Density-matrix bounds for HMgO as the Mg–O bond stretches, (7e, 7o)

The model geometry is linear, with these bond lengths in Å: Mg–O 1.88; Mg–H 1.69. From there Mg–O is set to r = 1.6, 1.88, 2.3, 2.7, 3.2, 3.8 and 4.7 Å, the pieces moving rigidly. At each point H is the Coulomb Hamiltonian of 7 electrons in the 7 natural orbitals of a ²B₁ CASSCF/cc-pVDZ solution, with 7 inner orbitals (5 a₁, 1 b₁, 1 b₂) kept full. This finite model is defined by its integrals in double precision, and its lower bounds say nothing about the continuum.

Orbitals at 1.88 Å (C2v labels; main atomic weights; outer means beyond the valence shells):
1 (a₁): O 2sσ
2 (b₂): O 2pπ
3 (a₁): σ on O; O 2p 84%
4 (b₁): O 2pπ
5 (a₁): partly outer O pσ
6 (b₂), 7 (b₁): outer O pπ

E(r) is H's lowest doublet eigenvalue, in millihartree (mEh) from −275.014 hartree. The correlation energy will mean its depth below Φ, the high-spin determinant of these orbitals with most weight in that state. How do the lower bounds hold up along this path, and what do they prove about its shape?

Energy bounds are rounded outwards (lower ones down, upper ones up). The gaps and percentages that follow come from the printed numbers.

⟨H⟩ is linear in the one- and two-electron density matrices (the moments), so its minimum under conditions that every state obeys is a lower bound, here certified in interval arithmetic. The minimizing moments are called the optimum. With annihilators a, occupations n = a†a and their total N, ⟨B†B⟩ ≥ 0 for any linear combination B of monomials aa (D), a†a† (Q) or a†a (G). For aaa (T1) or a†aa (T2), the three-electron terms cancel in ⟨B†B + BB†⟩ ≥ 0. With S_z = S = 1/2, the sum rules are ⟨X(N↑ − 4)⟩ = ⟨X(N↓ − 3)⟩ = ⟨XS₊⟩ = 0 for X = 1 or a†a.

Full CI gives the trial state Ψ (²B₁), which is numerically exact, so the gaps below are the lower bounds' own slack.
r | natural occupations | weight of Φ | correlation energy | E ≤
1.6 Å | 2.00 1.98 1.98 0.99 0.02 0.02 0.01 | 0.97 | 66.4 | −31.424
1.88 Å | 2.00 1.98 1.97 0.99 0.03 0.02 0.01 | 0.97 | 72.4 | −72.026
2.3 Å | 2.00 1.98 1.96 0.99 0.04 0.02 0.01 | 0.96 | 79.1 | −43.019
2.7 Å | 2.00 1.98 1.93 0.99 0.07 0.02 0.01 | 0.95 | 85.7 | 1.137
3.2 Å | 2.00 1.99 1.68 1.00 0.32 0.01 0.01 | 0.80 | 116 | 39.147
3.8 Å | 2.00 1.99 1.33 1.00 0.67 0.01 0.00 | 0.56 | 172 | 53.203
4.7 Å | 2.00 1.99 1.11 1.00 0.89 0.01 0.00 | 0.43 | 229 | 56.809
At 3.8 Å and 4.7 Å, Φ is a poor reference. It may lie well above the Hartree–Fock determinant, which would make the relative gaps there look smaller.

Lower bounds, with each gap as a share of the correlation energy:
r | DQ | DQG | DQG+T1 | DQG+T1+T2
1.6 Å | −333 (454%) | −38.64 (11%) | −34.79 (5.1%) | −31.591 (0.25%)
1.88 Å | −394 (445%) | −79.78 (11%) | −75.74 (5.1%) | −72.242 (0.30%)
2.3 Å | −386 (434%) | −51.33 (11%) | −47.13 (5.2%) | −43.298 (0.35%)
2.7 Å | −347 (406%) | −8.34 (11%) | −3.64 (5.6%) | 0.811 (0.38%)
3.2 Å | −301 (293%) | 27.83 (9.8%) | 32.64 (5.6%) | 38.783 (0.31%)
3.8 Å | −263 (184%) | 40.86 (7.2%) | 46.69 (3.8%) | 53.057 (0.085%)
4.7 Å | −232 (126%) | 44.48 (5.4%) | 50.40 (2.8%) | 56.721 (0.038%)
mean seconds | 0.2 | 0.3 | 0.6 | 3.9

Next is the DQG optimum, uncertified. An eigenvalue is the least value of a condition's mean square over B with coefficients of norm 1 (– if above −10⁻⁵). At every point another doublet is so close that the optimum may resemble a mixture of states.
r | DQG gap | largest difference from Ψ's occupations | T1 eigenvalue | T2 eigenvalue | gap closed by T1
1.6 Å | 7.216 | 0.39 | −0.0035 | −0.0055 | 53%
1.88 Å | 7.754 | 0.37 | −0.0043 | −0.0060 | 52%
2.3 Å | 8.311 | 0.37 | −0.0050 | −0.0063 | 51%
2.7 Å | 9.477 | 0.39 | −0.0050 | −0.0069 | 50%
3.2 Å | 11.317 | 0.45 | −0.0074 | −0.010 | 43%
3.8 Å | 12.343 | 0.36 | −0.0067 | −0.0085 | 47%
4.7 Å | 12.329 | 0.31 | −0.0060 | −0.0070 | 48%

At 1.88 Å, Ψ has the leading weights |2221000⟩ 0.970, |2111110⟩ 0.0083, |2201200⟩ 0.0057 (digits are occupations of that point's natural orbitals, in order). The DQG optimum violates T1, for example on orbitals 1 [O 2sσ], 2, 4 [O 2pπ] and 6, 7 [outer O pπ]. Take B₁ = a₄↑a₂↑a₁↓ and B₂ = a₇↑a₆↑a₁↓ (braces are anticommutators).
rounded mean of | Ψ | DQG
{B₁†, B₁} = n₁↓n₂↑n₄↑ + (1−n₁↓)(1−n₂↑)(1−n₄↑) = 1 − n₁↓ − n₂↑ − n₄↑ + n₁↓n₂↑ + n₁↓n₄↑ + n₂↑n₄↑ | 0.9806 | 0.9793
{B₂†, B₂} = n₁↓n₆↑n₇↑ + (1−n₁↓)(1−n₆↑)(1−n₇↑) | 0.0019 | 0.0004
{B₁†, B₂} = [n₁↓ + (1−n₁↓)]a†₂↑a†₄↑a₇↑a₆↑ = a†₂↑a†₄↑a₇↑a₆↑ | −0.0391 | −0.0373
In the last column the cross term's size exceeds the Cauchy–Schwarz limit √(0.9793×0.0004) = 0.0198. For B = B₁ + 18B₂, ⟨B†B + BB†⟩ = 0.9793 + 324×0.0004 − 36×0.0373 = −0.2339, against 0.1886 in Ψ. Alone, this 2×2 block gives E ≥ −79.75, closing 0.4% of the gap.

That optimum also violates T2, for example on orbitals 2, 4 [O 2pπ] and 7 [outer O pπ]. For B = a†₂↓a₇↑a₄↑, {B†, B} = (1−n₂↓)n₄↑n₇↑ + n₂↓(1−n₄↑)(1−n₇↑) = n₂↓ − n₂↓n₄↑ − n₂↓n₇↑ + n₄↑n₇↑ has the mean 0.0007 in Ψ, but −0.0008 in that optimum. Alone, this inequality gains next to nothing.

At 3.8 Å, where the DQG gap is largest in mEh, Ψ has the leading weights |2221000⟩ 0.564, |2201200⟩ 0.237, |2211100⟩ 0.190. The DQG optimum violates T2, for example on orbitals 2 [O 2pπ] and 6, 7 [outer O pπ]. For B = a†₇↑a₆↑a₂↑, {B†, B} = n₂↑n₆↑(1−n₇↑) + (1−n₂↑)(1−n₆↑)n₇↑ = n₇↑ + n₂↑n₆↑ − n₂↑n₇↑ − n₆↑n₇↑ has the mean 0.001 in Ψ, but −0.003 in that optimum. Alone, this inequality gives E ≥ 41.30, closing 3.6% of the gap.

That optimum also violates T1, for example on orbitals 1 [O 2sσ], 2 [O 2pπ] and 6 [outer O pπ]. For B = a₆↑a₂↑a₁↓, {B†, B} = n₁↓n₂↑n₆↑ + (1−n₁↓)(1−n₂↑)(1−n₆↑) = 1 − n₁↓ − n₂↑ − n₆↑ + n₁↓n₂↑ + n₁↓n₆↑ + n₂↑n₆↑ has the rounded mean 0.000 in Ψ, but −0.003 in that optimum. Alone, this inequality gives E ≥ 41.05, closing 1.5% of the gap.

At 4.7 Å, Ψ has the leading weights |2221000⟩ 0.431, |2201200⟩ 0.321, |2211100⟩ 0.240. The DQG optimum violates T2, for example on orbitals 2 [O 2pπ] and 6, 7 [outer O pπ]. For B = a†₇↑a₆↑a₂↑, {B†, B} = n₂↑n₆↑(1−n₇↑) + (1−n₂↑)(1−n₆↑)n₇↑ = n₇↑ + n₂↑n₆↑ − n₂↑n₇↑ − n₆↑n₇↑ has the rounded mean 0.000 in Ψ, but −0.003 in that optimum. Alone, this inequality, the better of two tried, gives E ≥ 45.09, closing 4.9% of the gap.

One point's lower bound and another's upper bound enclose E(4.7 Å) − E(1.88 Å), which the trial energies put at 128.835.
conditions | at least | at most | width over that
DQG | 44.48 − (−72.026) = 116.506 | 56.809 − (−79.78) = 136.589 | 16%
DQG+T1 | 50.40 − (−72.026) = 122.426 | 56.809 − (−75.74) = 132.549 | 7.9%
DQG+T1+T2 | 56.721 − (−72.026) = 128.747 | 56.809 − (−72.242) = 129.051 | 0.24%
DQG proves that 1.88 Å is the lowest of these points in this orbital space, whereas DQ cannot rule out 1.6 Å, 2.3 Å, 2.7 Å, 3.2 Å, 3.8 Å or 4.7 Å.